Pairing of 46 active electrons in levels of a periodic 3×3×3 tight-binding lattice: quasi-spin bounds

The model keeps four levels at ε = 0, 3, 6, 9 (in model units), with room for Ω = 1, 6, 12, 8 time-reversed pairs. All 46 electrons are paired (seniority 0). With p_j pairs in level j, and S₊ = Σ S_j₊ creating a pair in any state,
H = 6 p₂ + 12 p₃ + 18 p₄ − G S₊S₋, G = 0.5.
Bound the lowest energy E in this sector.

Bounds are rounded outwards (lower ones down, upper ones up), and the terms that go into them to the safe side. Gaps come from the printed numbers, unless stated otherwise.

The levels are quasi-spins 1/2, 3, 6, 4, with S_j₊S_j₋ = p_j(Ω_j − p_j + 1). The Fermi sea p = (1, 6, 12, 4) gives E ≤ 252 − 0.5·(1·1 + 6·1 + 12·1 + 4·5) = 232.5. The total quasi-spin is ≤ 27/2, so its Casimir gives S₊S₋ ≤ 23·5 = 115 and E ≥ 252 − 0.5·115 = 194.5. The state φ that attains 115 fills each level to 23/27, and has energy (23/27)·324 − 57.5 ≤ 218.50.

Schur complement. The state φ draws 23 of 27 places without replacement, so its energy variance is (23·4/26)·[4536/27 − (324/27)²] ≤ 84.924. Orthogonal to φ the quasi-spin is ≤ 25/2, so S₊S₋ ≤ 22·4 and H ≥ 252 − 0.5·88 = 208. The lower root of (218.5 − E)(208 − E) = 84.924 gives E ≥ 202.64.

Hole pairs as bosons. The full levels have Σ 2ε_jΩ_j = 324, and S₊S₋ = S₋S₊ + 19. Since Ω_j − p_j ≥ S_j₋S_j₊/Ω_j, Cauchy–Schwarz shows that each of the 4 missing pairs takes away at most z, for any z > 18 with G Σ Ω_j/(z − 2ε_j) ≤ 1. At z = 27.071 that sum is 0.5·(1/27.071 + 6/21.071 + 12/15.071 + 8/9.071) < 1, so E ≥ 324 − 9.5 − 4·27.071 ≥ 206.21.

Two-level pieces. Write H as a sum of three pieces, each with one step of the spectrum and a share of G, so that E is at least the sum of their minima. With q pairs above level k, a piece is tridiagonal in q, for two quasi-spins that Perron–Frobenius makes maximal.
k | piece | quasi-spins | q | lowest ≥
1 | 6 q − 0.005 S₊S₋ | 1/2, 13 | 22 to 23 | 131.444
2 | 6 q − 0.16 S₊S₋ | 7/2, 10 | 16 to 20 | 80.490
3 | 6 q − 0.335 S₊S₋ | 19/2, 4 | 4 to 8 | −1.062
Piece 1 has diagonal (131.445, 137.54) and off-diagonal −0.005·(√92). Shifted by −131.444, its pivots are 0.00100, 3.8 > 0.
Piece 2 has diagonal (82.08, 89.2, 96.96, 105.36, 114.4) and off-diagonal −0.16·(√476, √648, √570, √320). Shifted by −80.490, its pivots are 1.59, 1.05, 0.612, 1.04, 26 > 0.
Piece 3 has diagonal (10.935, 11.24, 12.885, 15.87, 20.195) and off-diagonal −0.335·(√380, √648, √714, √512). Shifted by 1.062, its pivots are 12.0, 8.75, 5.63, 2.71, 0.040 > 0.
Summing all three, E ≥ 210.87.

Barta. No off-diagonal element of H is positive, so E is at least the least local energy Hψ/ψ of any ψ > 0. With the amplitude Π x_j^p_j on each placement of the 23 pairs, Hψ/ψ = Σ 2ε_j p_j − G[23 + (Σ p_j/x_j)(Σ (Ω_j − p_j) x_j)]. For x = 1, 0.776, 0.555, 0.334, the five lowest of the 25 fillings p and the highest are
(1, 2, 12, 8): 300 − 0.5·(23 + 49.152·3.104) ≥ 212.21
(1, 6, 8, 8): 276 − 0.5·(23 + 47.099·2.22) ≥ 212.22
(1, 6, 12, 4): 252 − 0.5·(23 + 42.33·1.336) ≥ 212.22
(0, 3, 12, 8): 306 − 0.5·(23 + 49.44·3.328) ≥ 212.23
(1, 3, 11, 8): 294 − 0.5·(23 + 48.638·2.883) ≥ 212.38
(0, 5, 12, 6): 282 − 0.5·(23 + 46.029·2.444) ≥ 214.25
So E ≥ 212.21.

The projected BCS state (S₁₊ + 0.76 S₂₊ + 0.53 S₃₊ + 0.32 S₄₊)²³|0⟩/23! has a squared norm of about 9.86×10⁻¹⁰, the t²³ coefficient of (1 + t) (1 + 0.5776 t)⁶ (1 + 0.2809 t)¹² (1 + 0.1024 t)⁸. It has ⟨p⟩ ≈ 0.965, 5.64, 10.6, 5.79 and, from unrounded values, Σ 2ε_j⟨p_j⟩ ≤ 265.31364 and ⟨S₊S₋⟩ ≥ 104.93973, so E ≤ 265.31364 − 0.5·104.93973 ≤ 212.8438. Barta's least and greatest local energies Hψ/ψ for a converged ψ > 0 (25 components, 10 ms) give 212.8415 ≤ E ≤ 212.8416, with ⟨p⟩ ≈ 0.965, 5.65, 10.6, 5.79. That upper bound is a gain of 19.6584 on the sea, of which this projected state misses 0.011%.

The column G = 0.5 gives the gap from each lower bound above to 212.8416, as a share of that gain. The other two use their own gains, and retuned, unrounded bounds.
method | G = 0.125 | G = 0.5 | G = 2 | time
Casimir | 791% | 93% | 17% | <1 ms
Schur | 804% | 52% | 0.83% | <1 ms
bosons | 177% | 34% | 14% | 70 ms
two-level pieces | 34% | 10% | 0.76% | 40 ms
Barta | 36% | 3.2% | 0.14% | 20 ms